Bounds from concavity in the ionic t–V model on a chain with 8-rings and six sites per cell at n = 1/3

Spinless fermions move on an infinite one-dimensional lattice with sites A, B, C, D, E and F in each cell. Each cell's bonds, with the far end's cell offset in brackets, are of six types:
  α: A–D
  β: A–E
  γ: B–E
  δ: C–F
  ζ: D–F
  θ: E–F(1), F–E(1)
Coordination numbers are 2 for A and D, 1 for B and C, and 4 for E and F.

  H = Σ_bonds [−t T_ij + V n_i n_j] + Σ_sites ε n_i,

with T_ij = c†_i c_j + h.c. and n_i = c†_i c_i. Here t = 1 and V = 1.5; ε = 0.25 on A, B and F; ε = −0.25 on C, D and E. There are n = 1/3 fermions per site, or 2 per cell, and e is the ground-state energy per site. What do energy bounds at other values of V prove about w = ⟨∂H/∂V⟩ per site, in any ground state at V = 1.5?

Bounds on e and w are rounded outwards (lower ones down, upper ones up). Gaps come from the printed numbers.

Here w = (1/6)⟨n_i n_j on α bonds⟩ + (1/6)⟨n_i n_j on β bonds⟩ + (1/6)⟨n_i n_j on γ bonds⟩ + (1/6)⟨n_i n_j on δ bonds⟩ + (1/6)⟨n_i n_j on ζ bonds⟩ + (1/3)⟨n_i n_j on θ bonds⟩, averaged over equivalent terms. The ground state at V = 1.5 is a trial state at any other V, so e(V) ≤ e(1.5) + (V − 1.5)w. A lower bound at a larger V therefore limits w from below, and one at a smaller V from above.

Lower bounds come from Anderson's argument. In a symmetry-averaged state equivalent terms have equal means, so one cell of H − μ Σ n_i has the same mean as any cluster operator h with the same total coefficient for each type of term. That mean is at least the lowest level of h over all particle numbers, or the sum of these if several clusters share h. The coefficients are optimized on the sites A0 B0 C0 D0 E0 F0 (I) and E0 A1 C1 D1 F1 E2 (II), and then on A0 B0 D0 E0 F0 A1 B1 C1 D1 E1 F1 E2 F2, in 2 s a point. Sites are named by position, so B1 is site B of cell 1. Upper bounds are from matrix-product states of bond dimension up to 56. The gap between the two is given relative to the energy that the upper bound gains over uncorrelated sites, filled at random so as to minimize just the on-site terms.

At V = 1.5, with sites numbered from 1 as listed, the coefficients on six sites, at μ = −0.08, round to
  h on I = −0.8 T_14 − T_15 − T_25 + 0.88 n_1 n_4 + 1.5 n_1 n_5 + 1.5 n_2 n_5 + 0.24 n_1 + 0.33 n_2 + 0.11 n_4 + 0.61 n_5.
  h on II = −0.2 T_24 − T_35 − T_45 − 2(T_15 + T_56)/2 + 0.62 n_2 n_4 + 1.5 n_3 n_5 + 1.5 n_4 n_5 + 3(n_1 n_5 + n_5 n_6)/2 + 0.09 n_2 − 0.17 n_3 − 0.28 n_4 − 0.78(n_1 + n_6)/2 + 0.33 n_5.
With 0, 1, 2, … fermions the lowest levels are about 0.00, −1.165, −1.170, −1.170, −1.170, 0.62, 5.17 on I; 0.00, −2.019, −2.017, −2.017, −2.018, −1.23, 5.81 on II. The proved minima give e ≥ [−1.1703 − 2.0195 − 0.08 × 2]/6 = −0.5583. A separate certificate, not shown, has less rounded coefficients, and its own minima over all particle numbers give −0.5577.

At V = 3, the coefficients on six sites, at μ = 0.1, round to
  h on I = −0.68 T_14 − T_15 − T_25 + 1.63 n_1 n_4 + 3 n_1 n_5 + 3 n_2 n_5 + 0.38 n_4 n_6 + 0.09 n_1 + 0.15 n_2 − 0.04 n_4 + 0.52 n_5 − 0.04 n_6.
  h on II = −0.32 T_24 − T_35 − T_45 − 2(T_15 + T_56)/2 + 1.37 n_2 n_4 + 3 n_3 n_5 + 2.62 n_4 n_5 + 6(n_1 n_5 + n_5 n_6)/2 + 0.06 n_2 − 0.35 n_3 − 0.31 n_4 − 0.87(n_1 + n_6)/2 + 0.19 n_5.
The levels are about 0.00, −1.246, −1.251, −1.251, −1.03, 1.50, 8.69 on I; 0.00, −2.124, −2.131, −1.97, −2.135, −0.53, 11.71 on II. The proved minima give e ≥ [−1.2514 − 2.1352 + 0.1 × 2]/6 = −0.5311. A separate certificate with less rounded coefficients gives −0.5296.

The table's other lower bounds, including all those on 13 sites, come from separate certificates that are not shown. Unless stated otherwise, what follows uses the better lower bound in each row.
V | lower bound, 6 sites | lower bound, 13 sites | upper bound | uncorrelated sites | gap
0 | −0.6403 | −0.6065 | – | – | –
0.375 | −0.6116 | −0.5739 | – | – | –
0.75 | −0.5892 | −0.5470 | −0.5176 | −0.0833 | 6.8%
1.125 | −0.5716 | −0.5248 | – | – | –
1.5 | −0.5577 | −0.5066 | −0.4804 | −0.0833 | 6.6%
2.25 | −0.5407 | −0.4809 | – | – | –
3 | −0.5296 | −0.4654 | −0.4377 | −0.0833 | 7.8%
4.5 | −0.5164 | −0.4461 | – | – | –
6 | −0.5088 | −0.4345 | – | – | –

The chords from V = 1.5 are:
  to 0: w ≤ (−0.4804 + 0.6065)/1.5 ≤ 0.085
  to 0.375: w ≤ (−0.4804 + 0.5739)/1.125 ≤ 0.084
  to 0.75: w ≤ (−0.4804 + 0.5470)/0.75 ≤ 0.089
  to 1.125: w ≤ (−0.4804 + 0.5248)/0.375 ≤ 0.119
  to 2.25: w ≥ (−0.4809 + 0.4804)/0.75 ≥ −0.001
  to 3: w ≥ (−0.4654 + 0.4804)/1.5 ≥ 0.010
  to 4.5: w ≥ (−0.4461 + 0.4804)/3 ≥ 0.011
  to 6: w ≥ (−0.4345 + 0.4804)/4.5 ≥ 0.010
So 0.011 ≤ w ≤ 0.084, from V = 4.5 and 0.375. The trial state has 0.040 (uncertified). With six sites the range is −0.007 to 0.107. The short chord to 2.25 is not the best, and over so small a step the gap 0.0262 amounts to 0.035 in w.

At V = 0.75 the best chords go to 2.25 and 0: w ≥ (−0.4809 + 0.5176)/1.5 ≥ 0.024 and w ≤ (−0.5176 + 0.6065)/0.75 ≤ 0.119, against 0.061 in the trial state.
At V = 3 the best chords go to 6 and 1.5: w ≥ (−0.4345 + 0.4377)/3 ≥ 0.001 and w ≤ (−0.4377 + 0.5066)/1.5 ≤ 0.046, against 0.020 in the trial state.
These two ranges overlap, so they do not prove that w changes at all. Concavity also fills in the table: e(1.875) is at least the average of −0.5066 and −0.4809, so at least −0.4938, and at most −0.4804 + 0.375 × (0.084) ≤ −0.4489.